A four-state model of the inverse-distance sum at N in CN⁺, bounded by hand

CN⁺ has a bond of 1.17 Å, with z pointing from C to N. Take the Coulomb Hamiltonian Ĥ of 8 electrons (4 more are frozen) in 8 orbitals: 3σ² 4σ² 1π⁴ of Hartree–Fock (RHF) in cc-pVTZ, and the span of their 4 most occupied MP2 natural virtuals. A is the inverse-distance sum at N, Σ1/r over the active electrons, with r measured from the N nucleus (in a₀⁻¹).

Keep only the RHF determinant Φ and the normalized parts 4σ 1π → 5σ 2π of ĤΦ, 4σ → 5σ of AΦ and 1π² → 2π² of ĤΦ. In that order, rounding defines a finite model. With rows separated by semicolons, the energy above Φ's, in 0.01 Eh, is
H = [0, 36, 0, 36; 36, 123, −16, 40; 0, −16, 39, 0; 36, 40, 0, 139],
and A = 6.3712 + 0.01B, with
B = [0, 0, 47, 0; 0, −4, 67, 0; 47, 67, −12, 0; 0, 0, 0, 14].
Enclose ⟨B⟩ in the lowest eigenvector ψ of H, whose eigenvalue is E₀. Bounds are rounded outwards.

The bounds on s² and 2sΔ, and the second proof's energy U, are rounded up before they are used. Widths and the percentage come from the printed numbers.

Without its first row and column, H has Gershgorin discs that start at 123 − 16 − 40 = 67, 39 − 16 = 23 and 139 − 40 = 99. By interlacing, its second eigenvalue is at least β = 23. The discs of B give −126 ≤ B ≤ 102. A trial vector with mean energy U and variance σ² is within an angle of ψ whose sine s obeys s² ≤ σ²/(σ² + (β − U)²). If B has mean b and variance Δ² in it, splitting ψ along and across it gives b − 2sΔ − s²(b + 126) ≤ ⟨B⟩ ≤ b + 2sΔ + s²(102 − b).

Φ itself has U = b = 0, σ² = 36² + 36² = 2592 and Δ² = 47² = 2209. So s² ≤ 2592/(2592 + 23²) ≈ 0.831, 2sΔ ≤ 85.7, and ⟨B⟩ lies in [−191, 171].

First-order perturbation theory gives (1, −36/123, 0/39, −36/139), and 20 times that rounds to v = (20, −6, 0, −5). Then v·v = 461, Hv = (−396, −218, 96, −215) and Bv = (0, 24, 538, −70), so U = −5537/461 ≈ −12.0108, σ² = 259781/461 − U² ≈ 419.26, b = 206/461 ≈ 0.447 and Δ² = 294920/461 − b² ≈ 639.5. So s² ≤ 419.26/(419.26 + 35.011²) ≈ 0.255, 2sΔ ≤ 25.6, and ⟨B⟩ lies in [−58, 52].

Correcting each entry but the first by its residual over H_ii − U gives (20, −6 + 290.1/135, −96/51, −5 + 275.1/151), and 5 times that rounds to v = (100, −19, −9, −16). Then v·v = 10698, Hv = (−1260, 767, −47, 616) and Bv = (−423, −527, 3535, −224), so U = −150006/10698 ≈ −14.0219, σ² = 2557554/10698 − U² ≈ 42.455, b = −60518/10698 ≈ −5.657 and Δ² = 13003059/10698 − b² ≈ 1183. So s² ≤ 42.455/(42.455 + 37.022²) ≈ 0.0301, 2sΔ ≤ 12.0, and ⟨B⟩ lies in [−22, 10].

A second proof needs no gap. If H + λB − L is positive, its mean in ψ gives λ⟨B⟩ ≥ L − E₀ ≥ L − U, with U = −14.021 from the last v. Each L is just under the lowest eigenvalue of H + λB, found numerically, at the best of 12 round λ of each sign. For λ = 0.1 and L = −14.821 that matrix is [14.821, 36, 4.7, 36; 36, 137.421, −9.3, 40; 4.7, −9.3, 52.621, 0; 36, 40, 0, 155.221]. Eliminating from the last row up, exactly but shown rounded, leaves [6.4716, 26.7229, 4.7; 26.7229, 127.1131, −9.3; 4.7, −9.3, 52.621], then [6.0518, 27.5536; 27.5536, 125.4695], and finally 6.0518 − 27.5536²/125.4695 ≈ 0.001. All pivots are positive, so ⟨B⟩ ≥ (−14.821 + 14.021)/0.1 = −8.

For λ = −0.1 and L = −14.08 that matrix is [14.08, 36, −4.7, 36; 36, 137.48, −22.7, 40; −4.7, −22.7, 54.28, 0; 36, 40, 0, 151.68]. Eliminating from the last row up, exactly but shown rounded, leaves [5.5357, 26.5063, −4.7; 26.5063, 126.9315, −22.7; −4.7, −22.7, 54.28], then [5.1287, 24.5408; 24.5408, 117.4383], and finally 5.1287 − 24.5408²/117.4383 ≈ 0.0005. All pivots are positive, so ⟨B⟩ ≤ (−14.08 + 14.021)/(−0.1) = 0.59.

The second proof's interval is 3.7 times narrower than the first proof's best. Together they put ⟨B⟩ in [−8, 0.59], and this model's ⟨A⟩ in [6.2912, 6.3771] a₀⁻¹. Diagonalization (uncertified) gives E₀ = −14.257, a second eigenvalue of 35.9 against β = 23, and ⟨B⟩ = −3.730, of whose size the width is 230%. With all ¹A₁ states of these orbitals, ⟨A⟩ would be 6.351; the bounds cover neither the truncation nor the rounding.